Order of two Bloch levels at k = (1/2, 0, 1/2) in a body-centred tetragonal lattice with space group I4₁/amd

A particle in the infinite continuum has H = −∇² + V, with

V = −0.8 C₁ − C₂
C₁ = cos x cos z − sin y sin z
C₂ = cos 2x sin y sin z + cos x cos 2y cos z

The coordinates are the phases bᵢ·r of the conventional cell's reciprocal basis, so ∇² = ∂x² + ∂y² + 1.5∂z², with energies in units of ħ²b₁²/2m. Reciprocal vectors G = (h, j, l) have integer entries with h + j + l even, and |G|² = h² + j² + 1.5l².

At Bloch vector k = (1/2, 0, 1/2), sector A is even under (x, y, z) → (−x, y + π, −z) and (x, −y + π, z). Sector B is even under (x, −y + π, z), and odd under (−x, y + π, −z). Bound their lowest levels, E_A and E_B, and Δ = E_B − E_A.

Bounds are rounded outwards (lower ones down, upper ones up). Percentages and bounds on Δ come from the printed numbers.

Term by term V ≥ −(0.8×2 + 1×2) = −3.6, and subdividing the cell proves V ≥ v = −1.81.

Sector A has symmetrized waves of kinetic energy 0.625, 1.625, 2.625, …, of which 22 are needed.

function | kinetic energy t | mean square
f₁ = cos(x/2 + z/2) | 0.625 | 1/2
f₂ = sin(x/2 − z/2) sin y | 1.625 | 1/4
f₃ = cos(3x/2 − z/2) | 2.625 | 1/2
f₄ = sin(3x/2 + z/2) sin y | 3.625 | 1/4
f₅ = cos(x/2 − 3z/2) | 3.625 | 1/2
f₆ = cos(x/2 + z/2) cos 2y | 4.625 | 1/4
f₇ = sin(x/2 + 3z/2) sin y | 4.625 | 1/4
f₈ = cos(3x/2 + 3z/2) | 5.625 | 1/2
f₉ = cos(5x/2 + z/2) | 6.625 | 1/2
f₁₀ = cos(3x/2 − z/2) cos 2y | 6.625 | 1/4
f₁₁ = sin(3x/2 − 3z/2) sin y | 6.625 | 1/4
f₁₂ = sin(5x/2 − z/2) sin y | 7.625 | 1/4
f₁₃ = cos(x/2 − 3z/2) cos 2y | 7.625 | 1/4
f₁₄ = cos(5x/2 − 3z/2) | 9.625 | 1/2
f₁₅ = cos(3x/2 + 3z/2) cos 2y | 9.625 | 1/4
f₁₆ = sin(x/2 − z/2) sin 3y | 9.625 | 1/4
f₁₇ = cos(5x/2 + z/2) cos 2y | 10.625 | 1/4
f₁₈ = sin(5x/2 + 3z/2) sin y | 10.625 | 1/4
f₁₉ = sin(3x/2 + z/2) sin 3y | 11.625 | 1/4
f₂₀ = sin(x/2 + 3z/2) sin 3y | 12.625 | 1/4
f₂₁ = cos(5x/2 − 3z/2) cos 2y | 13.625 | 1/4
f₂₂ = sin(3x/2 − 3z/2) sin 3y | 14.625 | 1/4

C₁f₁ = (1/4) f₁ + (1/2) f₂ + (1/4) f₃ + (1/4) f₅ − (1/2) f₇ + (1/4) f₈
C₂f₁ = (1/4) f₄ + (1/4) f₆ + (1/4) f₁₀ − (1/4) f₁₁ − (1/4) f₁₂ + (1/4) f₁₃ + (1/4) f₁₅ + (1/4) f₁₈
Vf₁ = −0.2 f₁ − 0.4 f₂ − 0.2 f₃ − 0.25 f₄ − 0.2 f₅ − 0.25 f₆ + 0.4 f₇ − 0.2 f₈ − 0.25 f₁₀ + 0.25 f₁₁ + 0.25 f₁₂ − 0.25 f₁₃ − 0.25 f₁₅ − 0.25 f₁₈
C₁f₂ = (1/4) f₁ − (1/4) f₂ + (1/4) f₄ − (1/4) f₅ − (1/4) f₆ − (1/4) f₇ + (1/4) f₁₁ + (1/4) f₁₃
C₂f₂ = (1/8) f₂ − (1/8) f₃ − (1/8) f₄ + (1/8) f₇ + (1/8) f₈ − (1/8) f₉ + (1/8) f₁₀ − (1/8) f₁₁ + (1/8) f₁₄ − (1/8) f₁₅ − (1/8) f₁₆ + (1/8) f₁₇ + (1/8) f₁₉ − (1/8) f₂₀ − (1/8) f₂₁ + (1/8) f₂₂
Vf₂ = −0.2 f₁ + 0.075 f₂ + 0.125 f₃ − 0.075 f₄ + 0.2 f₅ + 0.2 f₆ + 0.075 f₇ − 0.125 f₈ + 0.125 f₉ − 0.125 f₁₀ − 0.075 f₁₁ − 0.2 f₁₃ − 0.125 f₁₄ + 0.125 f₁₅ + 0.125 f₁₆ − 0.125 f₁₇ − 0.125 f₁₉ + 0.125 f₂₀ + 0.125 f₂₁ − 0.125 f₂₂

So f₁ has energy θ = 0.625 − 0.2 = 0.425, and squared couplings (after normalization) w₂ = 0.4²/2 = 0.08, w₃ = 0.2² = 0.04, w₄ = 0.25²/2 = 0.03125, w₅ = 0.2² = 0.04, w₆ = 0.25²/2 = 0.03125, w₇ = 0.4²/2 = 0.08, w₈ = 0.2² = 0.04, w₁₀ = 0.25²/2 = 0.03125, w₁₁ = 0.25²/2 = 0.03125, w₁₂ = 0.25²/2 = 0.03125, w₁₃ = 0.25²/2 = 0.03125, w₁₅ = 0.25²/2 = 0.03125 and w₁₈ = 0.25²/2 = 0.03125. Orthogonal to f₁ and f₂, H ≥ t + v ≥ 2.625 − 1.81 = 0.815. So E = 0.197 is a lower bound if the Schur complement of H − E on f₁ and f₂ is nonnegative. Each other function lowers that by at most the product of its couplings over t + v − E, which leaves 1/2 × [[a, b], [b, c]], with
a = 0.228 − 0.04/0.618 − 0.07125/1.618 − 0.11125/2.618 − 0.04/3.618 − 0.0625/4.618 − 0.0625/5.618 − 0.03125/7.618 − 0.03125/8.618 ≥ 0.0333
c = 0.7515 − 0.015625/0.618 − 0.0428125/1.618 − 0.0228125/2.618 − 0.015625/3.618 − 0.02625/4.618 − 0.02/5.618 − 0.03125/7.618 − 0.0078125/8.618 − 0.0078125/9.618 − 0.0078125/10.618 − 0.0078125/11.618 − 0.0078125/12.618 ≥ 0.6696
|b| = |−0.2 + 0.025/0.618 + 0.030625/1.618 + 0.01/2.618 − 0.025/3.618 − 0.00625/4.618 − 0.025/5.618 + 0.015625/7.618| ≤ 0.1475
As a > 0 and ac ≥ b², E_A ≥ 0.197. From above, f₁ + u f₂ has energy (0.425 − 0.4 u + 0.85 u²)/(1 + 0.5 u²), and u = 0.3 gives E_A ≤ 0.366.

Sector B starts at t = 0.625, 1.625, 2.625, …, of which 22 are needed.

function | t | mean square
g₁ = sin(x/2 + z/2) | 0.625 | 1/2
g₂ = cos(x/2 − z/2) sin y | 1.625 | 1/4
g₃ = sin(3x/2 − z/2) | 2.625 | 1/2
g₄ = cos(3x/2 + z/2) sin y | 3.625 | 1/4
g₅ = sin(x/2 − 3z/2) | 3.625 | 1/2
g₆ = sin(x/2 + z/2) cos 2y | 4.625 | 1/4
g₇ = cos(x/2 + 3z/2) sin y | 4.625 | 1/4
g₈ = sin(3x/2 + 3z/2) | 5.625 | 1/2
g₉ = sin(5x/2 + z/2) | 6.625 | 1/2
g₁₀ = sin(3x/2 − z/2) cos 2y | 6.625 | 1/4
g₁₁ = cos(3x/2 − 3z/2) sin y | 6.625 | 1/4
g₁₂ = cos(5x/2 − z/2) sin y | 7.625 | 1/4
g₁₃ = sin(x/2 − 3z/2) cos 2y | 7.625 | 1/4
g₁₄ = sin(5x/2 − 3z/2) | 9.625 | 1/2
g₁₅ = sin(3x/2 + 3z/2) cos 2y | 9.625 | 1/4
g₁₆ = cos(x/2 − z/2) sin 3y | 9.625 | 1/4
g₁₇ = sin(5x/2 + z/2) cos 2y | 10.625 | 1/4
g₁₈ = cos(5x/2 + 3z/2) sin y | 10.625 | 1/4
g₁₉ = cos(3x/2 + z/2) sin 3y | 11.625 | 1/4
g₂₀ = cos(x/2 + 3z/2) sin 3y | 12.625 | 1/4
g₂₁ = sin(5x/2 − 3z/2) cos 2y | 13.625 | 1/4
g₂₂ = cos(3x/2 − 3z/2) sin 3y | 14.625 | 1/4

C₁g₁ = −(1/4) g₁ − (1/2) g₂ + (1/4) g₃ − (1/4) g₅ + (1/2) g₇ + (1/4) g₈
C₂g₁ = (1/4) g₄ − (1/4) g₆ + (1/4) g₁₀ − (1/4) g₁₁ + (1/4) g₁₂ − (1/4) g₁₃ + (1/4) g₁₅ − (1/4) g₁₈
Vg₁ = 0.2 g₁ + 0.4 g₂ − 0.2 g₃ − 0.25 g₄ + 0.2 g₅ + 0.25 g₆ − 0.4 g₇ − 0.2 g₈ − 0.25 g₁₀ + 0.25 g₁₁ − 0.25 g₁₂ + 0.25 g₁₃ − 0.25 g₁₅ + 0.25 g₁₈
C₁g₂ = −(1/4) g₁ + (1/4) g₂ + (1/4) g₄ + (1/4) g₅ + (1/4) g₆ + (1/4) g₇ + (1/4) g₁₁ − (1/4) g₁₃
C₂g₂ = −(1/8) g₂ − (1/8) g₃ − (1/8) g₄ − (1/8) g₇ + (1/8) g₈ + (1/8) g₉ + (1/8) g₁₀ − (1/8) g₁₁ − (1/8) g₁₄ − (1/8) g₁₅ + (1/8) g₁₆ − (1/8) g₁₇ + (1/8) g₁₉ + (1/8) g₂₀ + (1/8) g₂₁ + (1/8) g₂₂
Vg₂ = 0.2 g₁ − 0.075 g₂ + 0.125 g₃ − 0.075 g₄ − 0.2 g₅ − 0.2 g₆ − 0.075 g₇ − 0.125 g₈ − 0.125 g₉ − 0.125 g₁₀ − 0.075 g₁₁ + 0.2 g₁₃ + 0.125 g₁₄ + 0.125 g₁₅ − 0.125 g₁₆ + 0.125 g₁₇ − 0.125 g₁₉ − 0.125 g₂₀ − 0.125 g₂₁ − 0.125 g₂₂

Here θ = 0.625 + 0.2 = 0.825, and w₂ = 0.4²/2 = 0.08, w₃ = 0.2² = 0.04, w₄ = 0.25²/2 = 0.03125, w₅ = 0.2² = 0.04, w₆ = 0.25²/2 = 0.03125, w₇ = 0.4²/2 = 0.08, w₈ = 0.2² = 0.04, w₁₀ = 0.25²/2 = 0.03125, w₁₁ = 0.25²/2 = 0.03125, w₁₂ = 0.25²/2 = 0.03125, w₁₃ = 0.25²/2 = 0.03125, w₁₅ = 0.25²/2 = 0.03125 and w₁₈ = 0.25²/2 = 0.03125. Keeping g₁ and g₂, with E = 0.41 below 2.625 − 1.81:
a = 0.415 − 0.04/0.405 − 0.07125/1.405 − 0.11125/2.405 − 0.04/3.405 − 0.0625/4.405 − 0.0625/5.405 − 0.03125/7.405 − 0.03125/8.405 ≥ 0.173
c = 0.57 − 0.015625/0.405 − 0.0428125/1.405 − 0.0228125/2.405 − 0.015625/3.405 − 0.02625/4.405 − 0.02/5.405 − 0.03125/7.405 − 0.0078125/8.405 − 0.0078125/9.405 − 0.0078125/10.405 − 0.0078125/11.405 − 0.0078125/12.405 ≥ 0.469
|b| = |0.2 + 0.025/0.405 + 0.030625/1.405 + 0.01/2.405 − 0.025/3.405 − 0.00625/4.405 − 0.025/5.405 + 0.015625/7.405| ≤ 0.277
As a > 0 and ac ≥ b², E_B ≥ 0.41. From above, g₁ + u g₂ has energy (0.825 + 0.4 u + 0.775 u²)/(1 + 0.5 u²), and u = −0.49 gives E_B ≤ 0.73.

So far 0.044 ≤ Δ ≤ 0.533, which already puts A lower. Now let P project on a sector's n functions of least kinetic energy, listed above or not. Ritz's upper bound ignores the rest. Schur's lower bound keeps the couplings to them, but lowers V to −1.81 among them. Aronszajn's lowers W = V + 1.81 ≥ 0 to WP(PWP)⁻¹PW, and also bounds the second level, which Temple's inequality needs.

sector | n | Ritz (upper) | Schur | Aronszajn | Temple | (upper − best lower)/splitting | time
A | 1 | 0.43 | −0.32 | −0.27 | no bound | 212% | 6 ms
A | 3 | 0.36 | 0.23 | 0.24 | −0.04 | 36% | 5 ms
A | 7 | 0.317 | 0.261 | 0.265 | 0.099 | 16% | 6 ms
A | 17 | 0.2794 | 0.2748 | 0.2748 | 0.2482 | 1.4% | 8 ms
A | 41 | 0.275530 | 0.275496 | 0.275496 | 0.274994 | 0.010% | 11 ms
A | 92 | 0.27549861 | 0.27549842 | 0.27549842 | 0.27549389 | 5.8×10⁻⁵% | 28 ms
B | 1 | 0.83 | −0.27 | −0.23 | no bound | 321% | 5 ms
B | 3 | 0.70 | 0.53 | 0.54 | 0.13 | 49% | 5 ms
B | 7 | 0.633 | 0.596 | 0.597 | 0.409 | 11% | 5 ms
B | 17 | 0.6100 | 0.6045 | 0.6046 | 0.5596 | 1.6% | 7 ms
B | 41 | 0.605348 | 0.605313 | 0.605313 | 0.604628 | 0.011% | 12 ms
B | 92 | 0.60531622 | 0.60531593 | 0.60531593 | 0.60530655 | 8.8×10⁻⁵% | 30 ms

Hence 0.32981732 ≤ Δ ≤ 0.32981780, and A is lower. Among all the levels at this k (uncertified), E_A is band 1 and E_B is band 2.

First-order perturbation theory gives Δ = 0.4. Second order gives 0.425 − 0.08/1 − 0.04/2 − 0.07125/3 − 0.11125/4 − 0.04/5 − 0.0625/6 − 0.0625/7 − 0.03125/9 − 0.03125/10 ≈ 0.239 for A, which is provably too low, by about 11% of |Δ|. For B it gives 0.825 − 0.08/1 − 0.04/2 − 0.07125/3 − 0.11125/4 − 0.04/5 − 0.0625/6 − 0.0625/7 − 0.03125/9 − 0.03125/10 ≈ 0.639, which is provably too high, by about 10% of |Δ|.

Against E_B ≈ 0.60532, at n = 7 the Ritz value, 0.63295, is 0.02763 too high and the Schur bound, 0.59609, is 0.00923 too low. The omitted part of the state has mean kinetic energy 7.8 and mean potential −0.1 (uncertified), where the bound assumes −1.81. Giving every omitted function the least of their kinetic energies, 5.625, makes the Schur bound 0.57036, which multiplies its error by 3.8. Using the floor −3.6 instead makes the Schur bound 0.57426, which multiplies its error by 3.4.